Two qubits with antisymmetric exchange, and one mode with anisotropic coupling

With Pauli matrices X, Y, Z and an untruncated oscillator a, in units of a's quantum,
H = 0.5(X₁Z₂ − Z₁X₂) + a†a + [(0.4X₁ + 0.2iY₁)a† + h.c.].
Bound the ground energy E from below, by sums of squares and by constraints on the ground state's moments.

Bounds are rounded outwards (lower ones down, upper ones up). Gaps and percentages come from the printed numbers.

H is real and commutes with Z₁X₂(−1)^(a†a). A Ritz state with up to 6 quanta gives E ≤ −1.09788004, which is S ≈ 0.0979 below the uncoupled level at −1.000. Dropping the square A†A with A = 0.4X₁ + 0.2iY₁ + a leaves −0.2 + 0.16Z₁ + 0.5(X₁Z₂ − Z₁X₂), so E ≥ −1.2250, a gap of 1.3 S.

Any other squares A†A may be dropped too, if what remains acts on the qubits alone. Letting A combine a, a† and qubit operators of the same symmetry gives −1.1030, closing 96% of that gap. Further terms in A, the best pair first, with the runners-up in brackets:
Z₁X₂a and Z₁X₂a†: −1.09806, 99.9% closed (in their place, the pair with Y₁Y₂a would reach about −1.09831 and that with Z₁a −1.09973).

Pruned and rounded, such a certificate is H = R + Σ Qᵢⱼvᵢ†vⱼ, with Q positive semidefinite and given by its lower triangle:
v = (X₁, iY₁, iY₁X₂, Z₁Z₂, a, a†),
Q = [0.296; −0.077, 0.095; 0.213, −0.097, 0.179; −0.106, 0.086, −0.109, 0.085; 0.299, 0.139, 0.093, 0.064, 0.948; 0.101, −0.061, 0.093, −0.064, 0, 0.052].
Expanding reproduces H's terms with oscillators, here up to adjoints:
X₁a: 0.299 + 0.101 = 0.4
iY₁a: −0.139 − 0.061 = −0.2
a†a: 0.948 + 0.052 = 1
iY₁X₂a: −0.093 + 0.093 = 0
Z₁Z₂a: 0.064 − 0.064 = 0
What remains is R = −0.707 − 0.154Z₁ + 0.194X₂ + 0.328X₁Z₂ − 0.074Z₁X₂, whose lowest eigenvalue gives E ≥ −1.112. This short version closes 89% of the first gap.

Allowing every A that is linear in the oscillator is the same as minimizing ⟨H⟩ over moments of degree 2 with all ⟨A†A⟩ ≥ 0, and gives −1.09788005. An eigenstate also has ⟨[H, O]⟩ = 0.
A ground state has ⟨O†[H, O]⟩ ≥ 0 as well, since O cannot lower its energy. One case limits the fourth moment:
O = a²: ⟨0.8X₁a†²a + 0.4iY₁a†²a + 2a†²a²⟩ ≤ 0.

With O running over the products whose commutator fits the degree, and ⟨Oᵢ†[H, Oⱼ]⟩ a positive matrix, these constraints leave the bound at −1.09788005, a gap of 1.0e-7 S, both at degree 2 (27 moments, 40 ms) and at degree 4 (65 moments, 80 ms). The solver's residuals are bounded with the ground state's ‖aᵏψ‖ ≤ 0.6ᵏ, which follows from taking those powers for O. Maximizing ⟨H⟩ under all the constraints gives E ≤ −1.0978800 with no trial state.

With ⟨H⟩ held below the Ritz bound, the squares and commutators of degree 4, with the limits on fourth moments, enclose these moments of the equal mixture of ground states:
moment | optimum with squares of degree 2 (uncertified) | proved
⟨X₁Z₂⟩ | −0.984 | [−0.9840, −0.9839]
⟨Z₁X₂⟩ | 0.907 | [0.9068, 0.9069]
⟨X₁a⟩ | −0.219 | [−0.2188, −0.2187]
⟨iY₁a⟩ | 0.073 | [0.0731, 0.0732]
⟨a²⟩ | 0.073 | [0.0728, 0.0729]
⟨a†a⟩ | 0.052 | [0.0517, 0.0518]